Intermediate Hamiltonians for the cubic soft-core Coulomb potential

In the continuum in three dimensions, H = −½∇² + V(r) in atomic units, with V(r) = −1/(r³ + 1)^(1/3). Bound the lowest level E with ℓ = 2, by splitting off a solvable Coulomb Hamiltonian H₀ and projecting the rest on N functions. Errors, in brackets, are relative to the binding energy.

Bounds are rounded outwards (lower ones down, upper ones up), and the Sturmians' κ and Z in the safe direction. Errors come from the printed numbers.

Write H = H₀ + W with W > 0. By Cauchy–Schwarz, W ≥ Σ|i⟩(B⁻¹)ᵢⱼ⟨j| for any N functions, where Bᵢⱼ = ⟨i|1/W|j⟩. Bazley takes H₀'s lowest eigenstates, so the levels are bounded below by those of an N×N matrix, but capped at the first level of H₀ that is left out. Ritz's upper bound uses ⟨i|W|j⟩ in place of B⁻¹. Integrals and eigenvalues are enclosed in interval arithmetic, and errors are measured from the middle of a validated node count's interval. The tables give that matrix's lowest eigenvalue, the cap, and the resulting bounds.

For ℓ = 2, −0.055385617 < E < −0.055385616, and the next level is between −0.031171 and −0.031170. The base potential −1.05/r leaves W = 1.05/r − 1/(1 + r³)^(1/3). H₀'s levels begin −49/800, −441/12800 and −0.02205, and its first two reduced radial functions are r³e^(−7r/20) and (1 − 7r/80)r³e^(−21r/80). In the first, ⟨1/W⟩ ≈ 197.953, whose inverse 0.00505170 replaces ⟨W⟩ ≈ 0.00604330. For N = 2, with normalized functions, B ≈ [[197.9530, −65.29439], [−65.29439, 399.1463]] and B⁻¹ ≈ [[0.00533983, 0.000873517], [0.000873517, 0.00264824]].
N | matrix's lowest | cap | lower | Ritz | lower, next level
1 | −0.056198 | −441/12800 | −0.05620 (1.5%) | −0.05520 (0.34%) | −0.0345 (11%)
2 | −0.055942 | −0.02205 | −0.05595 (1.0%) | −0.055309 (0.14%) | −0.03178 (2.0%)
3 | −0.055861 | −49/3200 | −0.05587 (0.87%) | −0.055329 (0.10%) | −0.03161 (1.4%)
4 | −0.055823 | −9/800 | −0.05583 (0.80%) | −0.055337 (0.088%) | −0.03155 (1.2%)
6 | −0.055789 | −49/7200 | −0.05579 (0.73%) | −0.055344 (0.075%) | −0.03151 (1.1%)

The deeper base −2.9/r, tuned for N = 6, has the levels −841/1800, −841/3200 and −0.1682. In its lowest state, ⟨1/W⟩ ≈ 1.89541, whose inverse 0.527590 replaces ⟨W⟩ ≈ 0.621354. For N = 2, with normalized functions, B ≈ [[1.89541, −0.618132], [−0.618132, 3.80702]] and B⁻¹ ≈ [[0.557089, 0.0904525], [0.0904525, 0.277359]].
N | matrix's lowest | cap | lower | Ritz | lower, next level
1 | 0.0604 | −841/3200 | −0.263 (375%) | 0.155 (380%) | −0.263 (744%)
2 | −0.04577 | −0.1682 | −0.169 (205%) | −0.0406 (27%) | −0.169 (442%)
3 | −0.055034 | −841/7200 | −0.1169 (111%) | −0.05469 (1.3%) | −0.1169 (275%)
4 | −0.05539257 | −841/9800 | −0.0859 (55%) | −0.055372 (0.025%) | −0.0859 (176%)
6 | −0.05539371 | −841/16200 | −0.0553938 (0.015%) | −0.055374 (0.021%) | −0.0520 (67%)
The cap sets the lower bound on E at N = 1, 2, 3 and 4.

Bound Coulomb states are not complete, but the Sturmians Sₙ, which are r³ e^(−κr) times Laguerre polynomials orthonormal in the weight 1/r, are. With a base −Z/r, they make H₀ + ½κ² diagonal, with entries κ(n + 3) − Z for n = 0, 1, …. Projecting W on Sₙ/r then proves E ≥ −½κ² if that diagonal plus B⁻¹ is positive, and no omitted entry is negative. Any Z ≥ 1 keeps W positive, and Z is taken about as large as the omitted entries allow. The Ritz column uses its own κ, at which −½κ² is its result. For N = 1, κ = 0.332836 and Z = 1.33 give the entries −0.331492 and 0.001344, and B⁻¹ ≈ 0.3314942 lifts the first to 2.2×10⁻⁶. For N = 2, κ = 0.3328278 and Z = 1.66 give the entries −0.6615166, −0.3286888 and 0.004139. Then B ≈ [[1.511666894, −0.004055708310], [−0.004055708310, 1.508752698]], and the sum [[9.5709×10⁻⁶, 0.0017783], [0.0017783, 0.33412]] has determinant 3.5×10⁻⁸.
N | κ | Z | lower | Sturmian Ritz | time
1 | 0.332836 | 1.33 | −0.0553900 (0.0079%) | −0.0553827 (0.0053%) | 0.1 s
2 | 0.3328278 | 1.66 | −0.0553872 (0.0029%) | −0.0553839 (0.0031%) | 0.4 s
3 | 0.3328254 | 1.99 | −0.05538638 (0.0014%) | −0.0553844 (0.0022%) | 0.6 s
4 | 0.3328244 | 2.3 | −0.05538605 (0.00078%) | −0.05538484 (0.0014%) | 0.9 s
From below, one Sturmian beats the best result with six bound states.